Sharing out the kinetic energy in Li₃H⁹⁺ as a trigonal pyramid

Nuclei 1–3 (charge 3) are at height z = 0, 0.72 from the z axis, at azimuths 0°, 120° and 240°; nucleus 4 (charge 1) is at (0,0,0.72). They are held fixed. An electron in ℝ³, at distances r₁, …, r₄ from them, has H = −½Δ − 3/r₁ − 3/r₂ − 3/r₃ − 1/r₄ in atomic units. How well do fragments of fewer than 4 nuclei bound its ground energy E from below?

Bounds are rounded outwards (lower ones down, upper ones up). Gaps, and the percentages of them closed, come from the printed bounds.

The point group C₃v makes the sites within {1–3} equivalent. The distances are
site | to 1 | to 2 | to 3 | to 4
1 | 0 | 1.25 | 1.25 | 1.02
4 | 1.02 | 1.02 | 1.02 | 0

If H is an average of Hamiltonians with charges on fewer sites, E is at least the average of their ground energies, since H's ground state is a trial state for each of these fragments. If each fragment's weight is shared among its images under C₃v, it's enough to match the total charges 9 on {1–3} and 1 on {4}. Single atoms do best with charge 10 each and the weights 9/10 and 1/10, which gives E ≥ −50. For more sites, a search with linear programs picks weights, and charges in steps of 0.5. Pairs are certified in spheroidal coordinates, larger fragments by Birman–Schwinger.

With nearest-neighbour pairs:
−½Δ − 9/r₁ − 1/r₄ (sites 1.02 apart) ≥ −41.49, weight 1
Its images average to H, so E ≥ −41.49.

With all pairs:
−½Δ − 5/r₁ − 5/r₂ (sites 1.25 apart) ≥ −16.77, weight 4/5
−½Δ − 5/r₁ − 5/r₄ (sites 1.02 apart) ≥ −17.99, weight 1/5
The charges add up: (4/5)(10) + (1/5)(5) = 9 on {1–3}; (1/5)(5) = 1 on {4}. So E ≥ −(4/5)(16.77) − (1/5)(17.99) ≥ −17.02.

With triples:
−½Δ − 3.5/r₁ − 3.5/r₂ − 3.5/r₃ (sites 1.25, 1.25, 1.25 apart) ≥ −12.73, weight 2/3
−½Δ − 3/r₁ − 3/r₂ − 3/r₄ (sites 1.25, 1.02, 1.02 apart) ≥ −11.34, weight 1/3
The charges add up: (2/3)(10.5) + (1/3)(6) = 9 on {1–3}; (1/3)(3) = 1 on {4}. So E ≥ −(2/3)(12.73) − (1/3)(11.34) ≥ −12.27.

All 4 nuclei together, with 16 Sturmian shells each, give −11.477 ≤ E ≤ −11.454 in 2.4 s. Gaps are measured from −11.454.
fragments | site sets tried | lower | gap/(−E) | previous gap closed | added time
atoms | 2 | −50 | 337% | – | –
nearest-neighbour pairs | 1 | −41.49 | 262% | 22% | 0.2 s
all pairs | 2 | −17.02 | 49% | 81% | 80 ms
triples | 2 | −12.27 | 7.1% | 85% | 5.5 s

By weight, the chosen pairs are 1.20 apart, against 1.14 over all 6 pairs. Searching again without one pair and its equivalents takes −17.02 to −41.49 for {1,2} and −18.90 for {1,4}. The pair bound lets each fragment choose its own state, with these uncertified moments:
state | ⟨−½Δ⟩ | ⟨1/r⟩ at 1–3 | ⟨1/r⟩ at 4
{1,2}, charges 5, 5 | 11.6 | 2.83 | –
{1,4}, charges 5, 5 | 11.1 | 2.91 | 2.91
all 4 | 3.5 | 1.53 | 1.21
On average they pay 11.5 of kinetic energy for 28.5 of attraction, where the real state pays 3.5 for 15.0.

The nuclei repel by at least 30.48, so the −17.02 from all pairs, unlike the atoms' bound, puts this geometry above −4.5, the energy of Li²⁺ and 3 distant bare nuclei.